The ⁶X terms of h¹⁵ with a reversed quadrupole force: a test of Hund's first rule by pair counting

15 electrons occupy the 22 states of one l = 5 shell, without spin–orbit coupling. With n_λ the number of pairs of orbital angular momentum λ,
H = 100 n₀ − 84 n₁ − 49 n₂ − 72 n₃ − 14 n₄ − 6 n₅ + 49 n₆ + 41 n₇ + 59 n₈ − 18 n₉ − 39 n₁₀,
scaled and rounded from Coulomb repulsion on a sphere's surface, with the monopole part dropped and the quadrupole part reversed. Bound E, the lowest of the two ⁶X terms, and compare it with the term that Hund's rules pick.

Bounds are rounded outwards (lower ones down, upper ones up), and the certificate's collected terms down. Gaps and percentages come from the printed numbers.

Hund's term ⁸T occurs once and contains the determinant with m = 5, …, −5 up and m = 5, 4, 3, 2 down. That has n₀ = 4/11, n₁ = 45/11, n₂ = 20/11, n₃ = 105/11, n₄ = 36/11, n₅ = 202/13, n₆ = 52/11, n₇ ≈ 22.15, n₈ = 68/11, n₉ ≈ 29.67 and n₁₀ = 84/11, so, from the unrounded numbers, E(⁸T) ≈ −550.06.

Minimizing ⟨H⟩ over mean n_λ ≥ 0, under conditions that every state obeys, bounds E from below. Of the 105 pairs, spin 5/2 makes Y = n₁ + n₃ + n₅ + n₇ + n₉ = S(S + 1)/2 + 3·15·13/8 = 155/2 triplets. L = 18 fixes X = 2 n₁ + 6 n₂ + 12 n₃ + 20 n₄ + 30 n₅ + 42 n₆ + 56 n₇ + 72 n₈ + 90 n₉ + 110 n₁₀ at 342 + 15·13·30 = 6192. So E ≥ −5323.5, at n₁ = 476/11, n₉ = 753/22 and n₁₀ = 55/2. The squares of the charge and spin multipoles of rank k ≤ 10 can't be negative: G_k = 15 + 2 Σ R_k n_λ ≥ 0 and G′_k = 45 + 2 (Σ_(λ odd) − 3 Σ_(λ even)) R_k n_λ ≥ 0, with the 6j symbol R_k = 11(−1)^λ{5 5 λ; 5 5 k}. The seven holes form pairs too. In a channel of w = 2λ + 1 (singlet) or 3(2λ + 1) (triplet) states, reordering the operators counts h_λ = n_λ + w(1 − 2·15/22) ≥ 0 of them, so n₀ ≥ 4/11, n₁ ≥ 36/11, n₂ ≥ 20/11, n₃ ≥ 84/11, n₄ ≥ 36/11, n₅ ≥ 12, n₆ ≥ 52/11, n₇ ≥ 180/11, n₈ ≥ 68/11, n₉ ≥ 228/11 and n₁₀ ≥ 84/11. With v particles unpaired (the seniority), the quasi-spin Casimir gives n₀ = (15 − v)(9 − v)/44. Only v = 7 occurs here, so n₀ = 4/11.

Each step imposes the violated condition that raises the bound most. Only the closest runners-up are named, and bounds come from the unrounded minima.
1. Imposing n₇ ≥ 180/11 gives E ≥ −3940.8, at n₁ ≈ 36.95, n₇ = 180/11, n₉ ≈ 24.19 and n₁₀ = 55/2. In its place, G′₃ (which was −110) would give −4402.9, n₈ ≥ 68/11 would give −4541.5 and G₁₀ (which was −57) would give −4579.5.
2. Imposing n₈ ≥ 68/11 gives E ≥ −3158.8, at n₁ ≈ 34.28, n₇ = 180/11, n₈ = 68/11, n₉ ≈ 26.86 and n₁₀ = 469/22. In its place, G′₁ (which was −142) would give −3244.8, G′₃ (which was −89) would give −3246.4 and n₅ ≥ 12 would give −3256.8.
3. Imposing n₅ ≥ 12 gives E ≥ −2474.8, at n₁ ≈ 26.10, n₅ = 12, n₇ = 180/11, n₈ = 68/11, n₉ ≈ 23.04 and n₁₀ = 469/22. In its place, n₆ ≥ 52/11 would give −2501.7.
4. Imposing n₆ ≥ 52/11 gives E ≥ −1817.7, at n₁ ≈ 22.45, n₅ = 12, n₆ = 52/11, n₇ = 180/11, n₈ = 68/11, n₉ ≈ 26.69 and n₁₀ = 365/22. In its place, G′₁ (which was −111) would give −1932.4.
5. G′₁ = 45 + (90 n₀ − 29 n₁ + 81 n₂ − 24 n₃ + 60 n₄ − 15 n₅ + 27 n₆ − 2 n₇ − 18 n₈ + 15 n₉ − 75 n₁₀)/15 is −67.8 there. Imposing G′₁ ≥ 0 gives E ≥ −1485.5, at n₁ ≈ 16.67, n₂ ≈ 4.89, n₅ = 12, n₆ = 52/11, n₇ = 180/11, n₈ = 68/11, n₉ ≈ 32.46 and n₁₀ ≈ 11.70. In its place, n₄ ≥ 36/11 would give −1515.0.
6. Imposing n₄ ≥ 36/11 gives E ≥ −1375.3, at n₁ ≈ 16.67, n₂ ≈ 2.05, n₄ = 36/11, n₅ = 12, n₆ = 52/11, n₇ = 180/11, n₈ = 68/11, n₉ ≈ 32.46 and n₁₀ ≈ 11.26. In its place, G₃ (which was −26) would give −1404.1.
7. G₃ = 15 − (2730 n₀ + 2184 n₁ + 1232 n₂ + 129 n₃ − 805 n₄ − 1260 n₅ − 1036 n₆ − 168 n₇ + 924 n₈ + 1260 n₉ − 900 n₁₀)/1365 is −21.6 there. Imposing G₃ ≥ 0 gives E ≥ −1307.2, at n₁ ≈ 3.24, n₂ ≈ 2.05, n₃ ≈ 15.15, n₄ = 36/11, n₅ = 12, n₆ = 52/11, n₇ = 180/11, n₈ = 68/11, n₉ ≈ 30.74 and n₁₀ ≈ 11.26. In its place, G′₃ (which was −19) would give −1314.6.
8. G₄ = 15 + (234 n₀ + 156 n₁ + 36 n₂ − 69 n₃ − 107 n₄ − 60 n₅ + 36 n₆ + 96 n₇ + 36 n₈ − 108 n₉ + 36 n₁₀)/117 is −6.26 there. Imposing G₄ ≥ 0 gives E ≥ −1108.3, at n₁ ≈ 6.24, n₂ ≈ 2.05, n₃ ≈ 8.69, n₄ = 36/11, n₅ ≈ 16.00, n₆ = 52/11, n₇ = 180/11, n₈ = 68/11, n₉ ≈ 30.20 and n₁₀ ≈ 11.26. In its place, n₀ ≥ 4/11 would give −1251.6.
9. Imposing n₀ ≥ 4/11 gives E ≥ −1058.7, at n₀ = 4/11, n₁ ≈ 5.925, n₂ ≈ 1.669, n₃ ≈ 9.141, n₄ = 36/11, n₅ ≈ 15.879, n₆ = 52/11, n₇ = 180/11, n₈ = 68/11, n₉ ≈ 30.191 and n₁₀ ≈ 11.285. In its place, G₅ (which was −0.94) would give −1107.0.
10. Imposing n₂ ≥ 20/11 gives E ≥ −1031.4, at n₀ = 4/11, n₁ ≈ 5.93, n₂ = 20/11, n₃ ≈ 8.67, n₄ = 36/11, n₅ ≈ 16.22, n₆ = 52/11, n₇ = 180/11, n₈ = 68/11, n₉ ≈ 30.31 and n₁₀ = 245/22. In its place, G₅ (which was −0.99) would give −1057.4.
11. G₅ = 15 − (156 n₀ + 78 n₁ − 22 n₂ − 72 n₃ − 40 n₄ + 33 n₅ + 59 n₆ − 6 n₇ − 66 n₈ + 45 n₉ − 9 n₁₀)/78 is −1.61 there. Imposing G₅ ≥ 0 gives E ≥ −1029.2, at n₀ = 4/11, n₁ ≈ 5.55, n₂ = 20/11, n₃ ≈ 9.49, n₄ = 36/11, n₅ ≈ 15.41, n₆ = 52/11, n₇ ≈ 16.89, n₈ = 68/11, n₉ ≈ 30.15 and n₁₀ = 245/22.
Now all 31 hold. For a certificate, subtract the conditions with rounded multipliers, collect terms, and give all 105 pairs the lowest coefficient:
H ≥ H − 201.311 h₈ − 173.502 h₆ − 185.938 h₄ − 41.0801 G₃ − 34.036 G₄ − 336.535 h₀ − 189.158 h₂ − 1.35508 G₅ − 154.838 (Y − 155/2) − 1.3002 (X − 6192)
≥ 22043.1993 − 219.7367 n₀ − 219.7365 n₁ − 219.7366 n₂ − 219.7365 n₃ − 219.7367 n₄ − 219.7365 n₅ − 219.7368 n₆ − 219.7365 n₇ − 219.7366 n₈ − 219.7363 n₉ − 219.7368 n₁₀
≥ 22043.1993 − 105·219.7368 ≥ −1029.2.

The best ⁶X vector in 4 determinants, with n_λ ≈ 0.36, 3.95, 1.82, 9.04, 3.63, 14.66, 4.94, 20.85, 7.22, 29.00, 9.52, gives E ≤ −544.2. Its excess of 485.0 over −1029.2 comes from the certificate's terms (multiplier times value in the unrounded state), led by 201.311·1.04 for h₈ (43%), 41.0801·2.07 for G₃ (18%), 34.036·2.40 for G₄ (17%), 185.938·0.360 for h₄ (14%) and 173.502·0.215 for h₆ (8%). The linear program (10 ms) leaves a gap of 264% of 184, the spread of the pair energies. For O cubic in the fermion operators, O†O + OO† ≥ 0 has no three-body part. These T1 and T2 conditions (0.2 s) raise the bound to −769.2 (gap 122%).
So −219.2 ≤ E − E(⁸T) ≤ 5.9, with the lower bound from the run with T1 and T2, whose own certificate isn't printed. That leaves their order unproved.

Lower and upper bounds on the lowest term of each of these types, measured from ⁸T:
term | how many | linear program | + T1, T2 | at most
⁶Q | 15 | −660.2 | −423.0 | −202.8
⁶R | 12 | −639.1 | −396.0 | −146.7
⁶T | 9 | −616.2 | −365.8 | −146.2
⁶U | 7 | −591.8 | −332.9 | −89.3
⁶V | 5 | −565.7 | −297.5 | −79.2
⁶W | 3 | −526.0 | −259.7 | −22.6
⁶X | 2 | −479.2 | −219.2 | 5.9
⁶Y | 1 | −429.8 | −174.4 | 85.4
⁶Z | 1 | −377.8 | −113.9 | 104.5